Two electrons in a tilted quartic well, in one dimension

Two electrons (ħ = m = 1) move in the continuum on the whole line, in the potential v(x) = 0.05x⁴ − 0.2x² + 0.5x. They have the softened Coulomb repulsion w(r) = 1/√(r² + 0.25). E is the lowest singlet, and E′ the lowest triplet.

Bounds, including those on v, orbital energies and Onsager's cost, are rounded outwards (lower ones down, upper ones up). Gaps come from the printed numbers.

Cutting the line at ±5 with Neumann conditions can only lower E, and v ≥ 23.750 outside. With one or two electrons out there, their repulsion dropped and the rest bounded as below, the energy is at least −0.442 + 23.750 = 23.308 or 2 × 23.750 = 47.500. So a lower bound for |x| < 5 holds on the whole line, up to 23.308.

Inside the cuts, orbitals 1 to 4 have energies of at least −0.442, 0.447, 1.131, 1.967. Dropping w gives E ≥ −2 × 0.442 = −0.884.

Onsager: w is positive definite, so the two electrons with countercharges 0.7 and 0.8 at −2 and −0.75 have energy ≥ 0, self-terms included. In place of their repulsion, v gains 0.7w(|x + 2|) + 0.8w(|x + 0.75|), at a cost of ½(2 + 0.7² + 0.8²)w(0) + 0.56w(1.25) ≤ 3.546. The new levels inside the cuts give E ≥ 2 × 1.294 − 3.546 = −0.958, worse than dropping w.

A preliminary trial state gives E ≤ 0.22. Bazley's inequality w ≥ P[P(w + c)⁻¹P]⁻¹P − c holds for any projection P and shift c > 0. If P keeps the orbital products with energy under the cutoff 0.22 + c, all others stay at or above 0.22, and a finite matrix gives the bound. For the orbitals (1,1) alone, ⟨w⟩ ≈ 1.230 would become 1/0.4725 − 1 ≈ 1.116 at c = 1. The cutoff 1.22 keeps (1,1), (1,2), (1,3) and (2,2), where 1/(w + 1) ≈ [[0.472, −0.037, −0.034, −0.053], [−0.037, 0.532, 0.101, 0.045], [−0.034, 0.101, 0.599, 0.052], [−0.053, 0.045, 0.052, 0.560]]. From unrounded entries and orbital energies, H becomes [[0.2708, 0.1185, 0.0864, 0.1878], [0.1185, 0.9637, −0.3135, −0.1174], [0.0864, −0.3135, 1.4276, −0.1283], [0.1878, −0.1174, −0.1283, 1.7189]], which gives 0.200. The best trial state's main configurations in the first eight orbitals have these uncertified weights.
orbitals | energy | in that matrix's lowest state | in the best trial state
(1,1) | −2 × 0.442 = −0.884 | 0.9064 | 0.8813
(1,2) | −0.442 + 0.447 = 0.005 | 0.0521 | 0.0602
(2,2) | 2 × 0.447 = 0.894 | 0.0217 | 0.0246
(1,3) | −0.442 + 1.131 = 0.689 | 0.0198 | 0.0231
(1,4) | −0.442 + 1.967 = 1.525 | left out | 0.0048
(2,3) | 0.447 + 1.131 = 1.578 | left out | 0.0034
(3,3) | 2 × 1.131 = 2.262 | left out | 0.0010
all others | – | under 0.0005 | 0.0016

Rayleigh–Ritz with walls at ±5 gives upper bounds, and gaps are relative to w's effect, 1.10.
c | cutoff | Neumann states | lower | upper | gap | time
1 | 1.22 | 4 | 0.200 | 0.243 | 3.9% | 30 ms
3 | 3.22 | 10 | 0.2137 | 0.2204 | 0.61% | 30 ms
7 | 7.22 | 27 | 0.2158 | 0.2169 | 0.10% | 30 ms
15 | 15.22 | 70 | 0.21614 | 0.21627 | 0.012% | 40 ms
30 | 30.22 | 179 | 0.216173 | 0.216188 | 0.0014% | 60 ms
At the fixed cutoff 15.22, c = 0.75 gives 0.215198, c = 7.5 gives 0.216035, c = 15 gives 0.216141 and c = 16.5 gives only the omitted states' 15.22 − 16.5 = −1.28. Altogether 0.216173 ≤ E ≤ 0.216188.

The same method encloses the other state.
state | bound without w (inside the cuts) | main orbitals and weight | lower | upper | minus E
lowest triplet | 0.005 | (1,2), 95% | 0.5652414 | 0.5652469 | [0.3490534, 0.3490739]

Other repulsions give:
w | E | E′ − E
0.1/√(r² + 0.25) | [−0.76054, −0.76053] | [0.82660, 0.82663]
0.25/√(r² + 0.25) | [−0.58177, −0.58175] | [0.73619, 0.73623]
0.5/√(r² + 0.25) | [−0.29639, −0.29637] | [0.59335, 0.59339]
1.5/√(r² + 0.25) | [0.63293, 0.63296] | [0.18034, 0.18039]